Branching on symmetry in a 2-RDM bound: 8 electrons in 6 orbitals of vinyl acetate with its C2–O3 bond stretched to 2.90 Å

Vinyl acetate (C₄H₆O₂, SMILES C=COC(C)=O, with its heavy atoms numbered from the left), with its C2–O3 bond stretched from 1.38 to 2.90 Å. Bond lengths in Å: C1–C2 1.32. We keep 8 electrons in 6 localized RHF/6-31G orbitals, and freeze the other 38. Filled in the mean field: 1 = sp(O3), 2 = π(C1–C2), 3 = p(O3), 4 = σ(C2–O3). Empty: 5 = σ*(C2–O3), 6 = π*(C1–C2).

H = Σ h_pq E_pq + ½ Σ (pq|rs)(E_pq E_rs − δ_qr E_ps), where E_pq = a_p†a_q + b_p†b_q, and a and b annihilate up and down electrons. Our bounds are for this finite model, defined by these rounded integrals, with h_pq = h_qp, (pq|rs) = (qp|rs) = (rs|pq) and all others zero. All energies are in millihartree.
h11 = −4405, h22 = −1998, h33 = −3797, h44 = −3655, h55 = −2412, h66 = −1688, h14 = −161, h15 = 62, h23 = −1, h26 = 163, h36 = −31, h45 = 598
(11|11) = 870, (11|22) = 161, (11|33) = 682, (11|44) = 604, (11|55) = 291, (11|66) = 159, (22|22) = 463, (22|33) = 156, (22|44) = 204, (22|55) = 400, (22|66) = 470, (33|33) = 690, (33|44) = 567, (33|55) = 273, (33|66) = 153, (44|44) = 601, (44|55) = 339, (44|66) = 202, (55|55) = 532, (55|66) = 401, (66|66) = 503
(13|13) = 104, (14|14) = 80, (15|15) = 20, (24|24) = 3, (25|25) = 15, (26|26) = 145, (34|34) = 33, (35|35) = 6, (45|45) = 110, (46|46) = 3, (56|56) = 17
(11|14) = −22, (11|15) = −3, (11|23) = −1, (11|26) = −19, (11|36) = 9, (11|45) = −177, (22|14) = 12, (22|15) = −6, (22|26) = −16, (22|36) = −3, (22|45) = 84, (33|14) = 6, (33|15) = −7, (33|23) = −1, (33|26) = −20, (33|36) = 9, (33|45) = −159, (44|14) = 39, (44|15) = −21, (44|26) = −36, (44|36) = 6, (44|45) = −139, (55|14) = 20, (55|15) = −11, (55|23) = 1, (55|26) = −102, (55|36) = −1, (55|45) = 77, (66|14) = 12, (66|15) = −6, (66|23) = −1, (66|26) = 12, (66|36) = −4, (66|45) = 84
(13|16) = 2, (13|24) = 1, (13|25) = 1, (13|34) = 18, (13|35) = −5, (13|46) = −1, (13|56) = −1, (14|15) = −38, (14|26) = −3, (14|45) = −5, (15|26) = 2, (15|45) = 4, (23|26) = −1, (23|45) = 1, (24|25) = 6, (24|34) = 1, (24|46) = −2, (24|56) = −6, (25|34) = 1, (25|46) = −6, (25|56) = −14, (26|36) = −1, (26|45) = −29, (34|35) = −13, (34|56) = −1, (36|45) = −4, (46|56) = 6

We want a narrow window on the energy E of the lowest singlet. Does symmetry help more than further positivity conditions? The variational 2-RDM (two-electron reduced density matrix) lower bound, or bootstrap, is a semidefinite program. Its unknowns are the one- and two-body moments (expectation values), and it minimizes ⟨H⟩ under conditions that the true state meets. The moments that it finds, the minimizer, need not be those of any state. They can be taken real, and averaged over spin rotations and the changes of orbitals' signs that leave H unchanged. We start with the sum rules ⟨N⟩ = 8, ⟨E_pq N⟩ = 8⟨E_pq⟩ and ⟨S²⟩ = 0, and with ⟨O†O⟩ ≥ 0 for every O that removes two electrons (the P condition), adds two (Q) or moves one (G). Our plan from the start is to branch on a symmetry. In the first step we compare that with some cheap conditions, and then we set a target for the gap. At each later step we try further conditions, going on to larger ones, up to a limit, if none gains much. We shortlist them by their results, and from that list keep the cheapest that meets the target, or else the cheapest that gains at least two thirds as much as the best.

For orbital 1, say, α1 = a1†a1, β1 = b1†b1, α1′ = 1 − α1, n1 = E11, m1 = 2 − n1, S1 is its spin, and z1, s1 and d1 project on zero, single and double occupation. A configuration lists the number of electrons in each orbital. The upper bound comes from a trial state, here the lowest singlet eigenvector, at −16085.765. Its main configurations, with their weights rounded down, are 222200 88.5%, 202202 4.0%, 222110 2.9%, 222020 2.9%, 212111 0.65%, 122210 0.20%. Numbers are computed in floating point unless they are called proved. Proved bounds are rounded outwards. Unproved energies and gains can be off by 1 in their last digit, as we round them so that they add up. Working uses the printed numbers, an expectation value given without working uses the unrounded moments, and a 0 may be a small number rounded.

Step 1. P, Q and G give −16087.872, which leaves a gap of 2.107. We show a few of the moments, rounded, in units of 10⁻⁴. We mostly pick ones that differ a lot from the trial state's, or that a test below depends on.
moment | meaning | trial state | minimizer
d6 | π*(C1–C2) doubly occupied | 431 | 452
m2m4 | holes in π(C1–C2) times holes in σ(C2–O3) | 156 | 297
m2n5 | holes in π(C1–C2) times electrons in σ*(C2–O3) | 173 | 327
m2n6 | holes in π(C1–C2) times electrons in π*(C1–C2) | 1816 | 1923
n5n6 | electrons in σ*(C2–O3) times electrons in π*(C1–C2) | 163 | 303
E62 | an electron from π(C1–C2) to π*(C1–C2) | 599 | 586
E54² | a pair from σ(C2–O3) to σ*(C2–O3) | −3382 | −3506
Against the trial state, the minimizer changes the terms of H that move no electrons by +4.77. Among the others, it saves most on moving an electron from π(C1–C2) to π*(C1–C2) (−1.45), then a pair from σ(C2–O3) to σ*(C2–O3) (−1.36), then an electron from σ(C2–O3) to σ*(C2–O3) (−1.33).

To find the numbered tests, we scan thousands of simple inequalities at the minimizer, and pick a few that it breaks, favouring short ones with a large estimated gain.

(1) X = m2 − n6, or 2 less the electrons in π(C1–C2) and π*(C1–C2), takes integer values, so X² ≥ X.
⟨X⟩ = ⟨m2 − n6⟩ = 1015 − 998 = 17
⟨X²⟩ = ⟨m2 + n6 + 2 z2 + 2 d6 − 2 m2n6⟩ = 1015 + 998 + 2(465) + 2(452) − 2(1923) = 1
⟨½X(X − 1)⟩ = ½(1) − ½(17) = −8, which is impossible. The trial state gives 4.2. Mixing in 8/12.2 ≈ 66% of the trial state would repair it, so alone it can close at most that much of the gap.

Erdahl's T1 condition is ⟨O†O + OO†⟩ ≥ 0 for any sum O of products of three annihilators. The three-body terms cancel. T2 is like T1, but for products of a creator followed by two annihilators. Braces limit O to some orbitals. Three sets in braces give the orbitals for each of O's three factors. Doublet or quartet limits O to that spin. We can ask that a few orbitals have a positive reduced density matrix, with only the electron numbers and spins that the other orbitals can complete. Its higher moments are new unknowns, shared with any other condition on those orbitals.
A condition's cost is its number of Lagrange multipliers: one for an equation or inequality, and r(r + 1)/2 for each spin block with r rows, which makes 2034 for P, Q and G. Its least eigenvalue is that of its matrix at the current minimizer, in the moments' units, with a row for each distinct product of operators. Its gain is the rise in the bound when we add it and solve again. A density matrix has a row for each allowed state. Higher moments are chosen to make the least eigenvalue as large as possible, even where kept conditions share them.
To search for good orbitals for a type of condition, we estimate the gains of many choices, solve with up to three of the most promising, and list the best. Other candidates may just take the orbitals of a numbered test. In all we solve with 12 conditions, and list 5.
condition | cost | least eigenvalue | gain
(1) alone | 1 | – | 0.055
T1 on {6}{2,4,6}{2,5,6} | 61 | −46 | 1.380
density matrix of {2,5,6} | 91 | −5.1 | 1.017
T1 on {2,4,5,6} | 220 | −55 | 1.532
doublet T2 on {2,6}†{4,5}{2,5,6} | 253 | −67 | 1.062

Now consider symmetry. Every term of H changes the number of electrons in {1,4,5} by an even amount, so an eigenstate can be taken to have a definite parity there, which is that of the number of singly occupied orbitals.
{1,4,5} is even in the trial state, which requires four inequalities. The minimizer does worst on s1 + s4 − s5 ≥ 0, with ⟨s1 + s4 − s5⟩ = 34 + 398 − 403 = 29, which passes this test.

We can add the density matrix of such a set with both parities, or branch: solve once with only its even states and once with only its odd ones, and take the lower of the two bounds.
orbitals | both parities | even | odd | gain
{1,4,5} | −16087.808 | −16087.361 | −15940.469 | 0.511
As planned, we branch on {1,4,5}, which gains less than the best of the conditions above, even though we put a low cap on their cost. The density matrix with both parities already gives 0.064 of that gain. Adding all of T1 instead would gain 1.665 at a cost of 2695. The odd branch is already above the trial state, so only the even one needs more work, and its gap is 1.596. We set a target of 0.15. From now on, a density matrix keeps only the states that can occur in that branch.

Step 2.
moment | meaning | trial state | minimizer
z2 | π(C1–C2) empty | 434 | 457
m2m4 | holes in π(C1–C2) times holes in σ(C2–O3) | 156 | 322
n5n6 | electrons in σ*(C2–O3) times electrons in π*(C1–C2) | 163 | 331
S2·S5 | spin correlation of π(C1–C2) and σ*(C2–O3) | 16 | 33
E52E64 | electrons from π(C1–C2) to σ*(C2–O3) and from σ(C2–O3) to π*(C1–C2) | 221 | 432
With K = n5 + n6 electrons excited, ⟨K(K − 1)⟩/⟨K⟩ would be 1 for double excitations alone. It is 0.92 in the trial state and 1.09 in the minimizer, whose excitations come in larger bunches.

The negative eigenvalues of the whole T1 matrix, over spin orbitals, add up to −745 in those units, with most weight on products of the orbitals 256 (19%), 246 (19%), 245 (17%) and 456 (16%). Those of T2 add up to −4370, led by 5†26 (6%), 4†26 (6%), 5†45 (6%) and 2†45 (6%).

(2) The spin of σ*(C2–O3) can couple to π(C1–C2) only while that holds one electron, and S2·S5 is −¾ in a singlet and ¼ in a triplet. So S2·S5 ≤ ¼ s2.
⟨¼ s2 − S2·S5⟩ = ¼(73) − 33 = −14.75, which is impossible. The trial state gives 6.7. So alone it can close at most 14.75/21.45 ≈ 69% of the gap.

(3) W = S2·S6 − S2·S5 vanishes unless π(C1–C2) has an unpaired electron. If only orbital 6 has one too, W ≥ −¾, and if only 5 has, W ≥ −¼. If both have, W is 0 in the quartet and ±½√3 in the doublets. So, rounding down, W ≥ −⅞ s2.
⟨⅞ s2 + S2·S6 − S2·S5⟩ = ⅞(73) + (−55) − 33 ≈ −24.1, which is impossible. The trial state gives 18.1.

A triangle inequality says that the probabilities of an occupation pattern on three spin orbitals and of its opposite have a nonnegative sum.
We solve with 19 conditions, and list 10.
condition | cost | least eigenvalue | gain
(2) alone | 1 | – | 0.053
density matrix of {2,5} | 15 | −7.4 | 0.053
doublet T1 on {2}{2,6}{4,5} | 21 | −56 | 0.798
T1 on {2,5,6} | 37 | −18 | 0.320
T2 on {2}†{2,6}{4,5} | 46 | −60 | 0.572
density matrix of {2,5,6} | 80 | −7.0 | 0.596
(3) for every choice of orbitals | 120 | – | 0.080
T1 on {2,4,5,6} | 220 | −64 | 1.051
quartet T2 on {2,4,5,6} | 300 | −63 | 0.997
all triangle inequalities | 440 | −0.33 | 0.000
We keep doublet T1 on {2}{2,6}{4,5}, and the gap falls to 0.798.

Step 3. The unit is now 10⁻⁵.
moment | meaning | trial state | minimizer
m2 | holes in π(C1–C2) | 9595 | 9943
z2 | π(C1–C2) empty | 4336 | 4450
S2·S6 | spin correlation of π(C1–C2) and π*(C1–C2) | −463 | −556
E62 | an electron from π(C1–C2) to π*(C1–C2) | 5992 | 5848
E62E54 | electrons from π(C1–C2) to π*(C1–C2) and from σ(C2–O3) to σ*(C2–O3) | 11499 | 12628

The negative eigenvalues of T1 add up to −1372, led by 245 (21%), 456 (20%), 246 (11%) and 256 (10%). Those of T2 add up to −7835, led by 5†45 (8%), 6†45 (7%), 4†45 (6%) and 5†26 (6%).

(4) This tests the amplitude for moving two electrons from π(C1–C2) and σ*(C2–O3) to σ(C2–O3) and π*(C1–C2) with the T2 operators u = b2†a2a6, v = b6†a2a6, w = b4†a2a5 and x = b5†a4a6, writing (u,v) for ⟨u†v + vu†⟩.
(u,u) = ⟨α2β2′α6 + α2′β2α6′⟩ = ⟨α2′ − α2′β2′ − α2′α6 + β2′α6⟩ = 4971 − 4450 − 4835 + 4464 = 150
(v,v) = ⟨α2α6β6′ + α2′α6′β6⟩ = ⟨α6 − α2′α6 + α2′β6 − α6β6⟩ = 4930 − 4835 + 4464 − 4385 = 174
(w,w) = ⟨α2β4′α5 + α2′β4α5′⟩ = ⟨α2′ − α2′β4′ − α2′α5 + β4′α5⟩ = 4971 − 467 − 349 + 3321 = 7476
(x,x) = ⟨α4β5′α6 + α4′β5α6′⟩ = ⟨α6 + α4′β5 − α4′α6 − β5α6⟩ = 4930 + 3321 − 276 − 497 = 7478
(u,v) = ⟨b6†b2α2′ − b6†b2α6⟩ = −736 − (−806) = 70
(u,w) = ⟨−a6†b4†b2a5⟩ = −1041
(u,x) = ⟨−a2†b5†b2a4⟩ = 143
(v,w) = ⟨−a5†b6†b4a6⟩ = −144
(v,x) = ⟨−a4†b6†b5a2⟩ = −1041
(w,x) = 0
For O = 8u − 7v + w − x, (O,O) = 64(150) + 49(174) + 7476 + 7478 − 112(70) + 16(−1041) − 16(143) − 14(−144) + 14(−1041) − 2(0) = −6262, which is impossible. The trial state gives 776.

We solve with 16 conditions, and list 8.
condition | cost | least eigenvalue | gain
(4) alone | 1 | – | 0.070
(4) with any coefficients | 10 | −55 | 0.081
density matrix of {2,5,6} | 80 | −9.7 | 0.236
doublet T1 on {2,6}{2,4,5}{4,5,6} | 171 | −118 | 0.245
T1 on {2,4,5,6} | 220 | −118 | 0.253
T2 on {1,2,4,5}†{6}{2,5,6} | 246 | −57 | 0.107
quartet T2 on {2,4,5,6} | 300 | −116 | 0.200
all triangle inequalities | 440 | 1.7 | 0.000
We keep the density matrix of {2,5,6}, and the gap falls to 0.562.

Step 4.
moment | meaning | trial state | minimizer
S2·S6 | spin correlation of π(C1–C2) and π*(C1–C2) | −463 | −531
S3·S6 | spin correlation of p(O3) and π*(C1–C2) | −9 | −36
E62 | an electron from π(C1–C2) to π*(C1–C2) | 5992 | 6082
E62n5 | an electron from π(C1–C2) to π*(C1–C2), times electrons in σ*(C2–O3) | 2550 | 3205
E24E65 | electrons from σ(C2–O3) to π(C1–C2) and from σ*(C2–O3) to π*(C1–C2) | 256 | 372
Against the trial state, the minimizer changes the terms of H that move no electrons by +1.56. Among the others, it saves most on moving an electron from π(C1–C2) to π*(C1–C2) (−0.72), then two electrons from π(C1–C2) and σ(C2–O3) to σ*(C2–O3) and π*(C1–C2) (−0.70), then an electron from σ(C2–O3) to σ*(C2–O3) (−0.47).

The negative eigenvalues of T1 add up to −1046, led by 456 (25%), 245 (22%), 256 (11%) and 246 (10%). Those of T2 add up to −6536, led by 5†45 (8%), 4†45 (7%), 2†45 (6%) and 5†25 (6%).

(5) This tests the amplitude for moving an electron from π(C1–C2) to π*(C1–C2) with the T2 operators u = b2†a2a5, v = b4†a2a6, w = b6†a2a5 and x = b2†a4a6.
(u,u) = ⟨α2β2′α5 + α2′β2α5′⟩ = ⟨α2′ − α2′β2′ − α2′α5 + β2′α5⟩ = 624
(v,v) = ⟨α2β4′α6 + α2′β4α6′⟩ = ⟨α2′ − α2′β4′ − α2′α6 + β4′α6⟩ = 37
(w,w) = ⟨α2α5β6′ + α2′α5′β6⟩ = ⟨α5 − α2′α5 + α2′β6 − α5β6⟩ = 8864
(x,x) = ⟨β2′α4α6 + β2α4′α6′⟩ = ⟨α4′ − β2′α4′ + β2′α6 − α4′α6⟩ = 8723
(u,v) = ⟨−a6†b2†b4a5⟩ = −135
(u,w) = ⟨b6†b2α2′ − b6†b2α5⟩ = −1733
(u,x) = ⟨a4†a6†a5a2⟩ = 1521
(v,w) = ⟨−a6†b6†b4a5⟩ = 60
(v,x) = ⟨−a4†b4†b2a2⟩ = −303
(w,x) = 0
For O = 16u + 15v + 3w − 2x, (O,O) = 256(624) + 225(37) + 9(8864) + 4(8723) + 480(−135) + 96(−1733) − 64(1521) + 90(60) − 60(−303) − 12(0) = −22195, which is impossible. The trial state gives 5899. So alone it can close at most 22195/28094 ≈ 79% of the gap.

T2′ extends T2 by letting each of its two squares add its own single annihilators, on any of the same orbitals, to O.
We solve with 32 conditions, and list 12. From a long list like this one we also drop some at random, but never the best of all.
condition | cost | least eigenvalue | gain
(5) alone | 1 | – | 0.004
(5) with any coefficients | 10 | −46 | 0.005
doublet T1 on {6}{2,4,5}{2,4,5,6} | 78 | −63 | 0.034
density matrix of {2,4,5} | 80 | −7.5 | 0.061
T2 on {2,6}†{2,6}{4,5} | 172 | −18 | 0.040
density matrices of {2,3,6}, {2,4,5} and {2,4,6} | 209 | −7.6 | 0.117
all triangle inequalities | 440 | 3.9 | 0.000
quartet T2 on {1,2,3,4,5}†{2,5,6}{4,5,6} | 465 | −109 | 0.099
T2′ on {2,3,6} | 606 | −1.7 | 0.003
T1 on {1,2,4,5,6} | 875 | −162 | 0.156
T2 on {2,3,4,6}†{4,5}{2,5,6} | 1200 | −97 | 0.107
T2′ on {2,4,5,6}†{4,6}{2,4,5} | 1588 | −118 | 0.208
We keep T1 on {1,2,4,5,6}, and the gap falls to 0.406.

Step 5. The unit is now 10⁻⁴.
moment | meaning | trial state | minimizer
n5 | electrons in σ*(C2–O3) | 1049 | 1064
n6 | electrons in π*(C1–C2) | 956 | 971
S2·S6 | spin correlation of π(C1–C2) and π*(C1–C2) | −46 | −52
E62 | an electron from π(C1–C2) to π*(C1–C2) | 599 | 613
E62E54 | electrons from π(C1–C2) to π*(C1–C2) and from σ(C2–O3) to σ*(C2–O3) | 1150 | 1217

The negative eigenvalues of T1 add up to −11, led by 245 (17%), 456 (16%), 366 (10%) and 256 (9%). Those of T2 add up to −183, led by 5†45 (14%), 4†45 (9%), 5†55 (6%) and 6†26 (5%).

We solve with 7 conditions, and list 4.
condition | cost | least eigenvalue | gain
density matrix of {2,4,5,6} | 364 | −0.89 | 0.369
T2′ on {2,4,5,6}†{4,6}{2,4,5} | 1588 | −1.7 | 0.107
T2 on {2,3,4,6}†{2,4,5}{4,5,6} | 1896 | −3.6 | 0.029
doublet T1 | 2485 | −2.0 | 0.052
We keep the density matrix of {2,4,5,6}, and the gap falls to 0.037.

That meets the target. Without branching, the same additions and the density matrix of {1,4,5} with both parities would leave 0.038. For comparison, the even branch would leave 0.435 with all of T1 at a cost of 2695, or 0.061 with all of T2′ at a cost of 30201.

For the conditions that we kept, the Lagrange multipliers write H as a constant plus terms with nonnegative expectation values (a sum-of-squares certificate, too long to print). Rounding them and the trial state, checking in exact arithmetic and rounding the result outwards proves that the odd branch is at least −15940.470, and that −16085.802 ≤ E ≤ −16085.765.
Evaluating the certificate in the trial state shows where the remaining gap is, rounded so as to add up: 0.002 in P, 0.007 in Q, 0.009 in G, 0.006 in T1 on {1,2,4,5,6} and 0.013 in the density matrix of {2,4,5,6}. The other conditions have under 0.001 each.